Frustrating spins 5/2 on a square pyramid

All 5 sites have spin s = 5/2. H = Σ J Sᵢ·Sⱼ over 8 bonds:
J = 2 on 1–4, 2–3
J = 1 on 1–5, 2–5
J = x on 1–2, 3–4, 3–5, 4–5
As x rises from 0, bound the first point x* at which the ground state's total spin changes.

Bounds are rounded outwards (lower ones down, upper ones up), and the intercepts and slopes of the states' lines are rounded up. Percentages come from the printed bounds.

Write H = A + xB. For x ≤ 0, Lieb–Mattis applies to the sublattices {1,2} and {3,4,5}, of spins 2×5/2 = 5 and 3×5/2 = 15/2, so S = 5/2. Let E be the lowest energy with S = 5/2, and F that of the other 12 sectors. Certified diagonalization (<0.1 s) gives, at x = 0:
S | multiplets | energy ≥ | slope ⟨B⟩ ≤
1/2 | 45 | −39.762 | 2.833
3/2 | 84 | −42.689 | 10.793
5/2 | 111 | −45.221 | 21.102
7/2 | 120 | −41.395 | 21.775
9/2 | 115 | −36.580 | 22.120
11/2 | 100 | −30.753 | 22.536
The 7 sectors left out have energy ≥ −23.939.

Split B into solvable pieces, with S(…) summing spins:
  0.5 S(3,4,5)² ≥ 0.5×(1/2)×(3/2) = 0.375
  S₁·S₂ ≥ −(5/2)×(5/2 + 1) = −8.75
Subtract the squares' s(s+1) terms, 1.5×8.75 = 13.125. So B ≥ 0.375 − 8.75 − 13.125 = −21.5. By Weyl, F ≥ −42.689 − 21.5x while E's state at x = 0 gives E ≤ −45.22 + 21.102x, so x* ≥ 2.531/42.602 ≥ 0.0594.

E and F are concave, so they lie above their chords and below their states' lines ⟨A⟩ + x⟨B⟩. The spin holds while one of E's lines is under F's chords, and has changed once one of F's lines is under E's chords. A coarse scan first finds the spin changed at x = 0.5, so start there.
x = 0.5: E ≥ −39.93 with line −37.012 − 5.834x, and F ≥ −41.381 (S = 3/2) with line −37.686 − 7.386x.
  −45.22 + 21.102x minus F's chord is −2.531 at 0 and 6.712 at 0.5, so x* ≥ 0.5×2.531/9.243 ≥ 0.13.
  −37.686 − 7.386x minus E's chord is 7.535 at 0 and −1.449 at 0.5, so x* ≤ 0.5×7.535/8.984 ≤ 0.42.
x = 0.3: E ≥ −40.111 with line −42.899 + 9.294x, and F ≥ −40.692 (S = 3/2) with line −40.989 + 0.994x.
  −45.22 + 21.102x minus F's chord is −2.531 at 0 and 1.8026 at 0.3, so x* ≥ 0.3×2.531/4.3336 ≥ 0.175.
  −40.989 + 0.994x minus E's chord is 4.232 at 0 and −0.5798 at 0.3, so x* ≤ 0.3×4.232/4.8118 ≤ 0.264.
x = 0.2: E ≥ −41.406 with line −44.594 + 15.945x, and F ≥ −41.013 (S = 3/2) with line −42.071 + 5.295x.
  [0, 0.2] is safe: at worst, at 0.2, −41.405 < −41.013.
  −44.594 + 15.945x minus F's chord is −0.392 at 0.2 and 0.8815 at 0.3, so x* ≥ 0.2 + 0.1×0.392/1.2735 ≥ 0.230.
  −42.071 + 5.295x minus E's chord is 0.394 at 0.2 and −0.3715 at 0.3, so x* ≤ 0.2 + 0.1×0.394/0.7655 ≤ 0.252.
x = 0.26: E ≥ −40.5473 with line −43.7777 + 12.425x, and F ≥ −40.7674 (S = 3/2) with line −41.4976 + 2.8089x.
  −43.7777 + 12.425x minus F's chord is −0.2797 at 0.2 and 0.2202 at 0.26, so x* ≥ 0.2 + 0.06×0.2797/0.4999 ≥ 0.2335.
  −41.4976 + 2.8089x minus E's chord is 0.47018 at 0.2 and −0.219986 at 0.26, so x* ≤ 0.2 + 0.06×0.47018/0.690166 ≤ 0.2409.
x = 0.237: E ≥ −40.8509 with line −44.1549 + 13.941x, and F ≥ −40.8435 (S = 3/2) with line −41.7446 + 3.8026x.
  [0.2, 0.237] is safe: at worst, at 0.237, −40.850 < −40.844.
  −44.1549 + 13.941x minus F's chord is −0.007383 at 0.237 and 0.23716 at 0.26, so x* ≥ 0.237 + 0.023×0.007383/0.244543 ≥ 0.2376.
  −41.7446 + 3.8026x minus E's chord is 0.0075162 at 0.237 and −0.208624 at 0.26, so x* ≤ 0.237 + 0.023×0.0075162/0.2161402 ≤ 0.2378.

So 0.2376 ≤ x* ≤ 0.2378. The width is 0.084% of the lower end, and Weyl's bound reached 25% of that end. To first order in x, S = 3/2 would cross at (−42.689 + 45.221)/(21.102 − 10.793) ≈ 0.246. Classical spins start to cant near 0.167. Further diagonalization finds a ground state with S = 3/2 at x = 0.239 and 0.5; S = 1/2 at x = 1, 1.5, 2, 3, 5 and 10.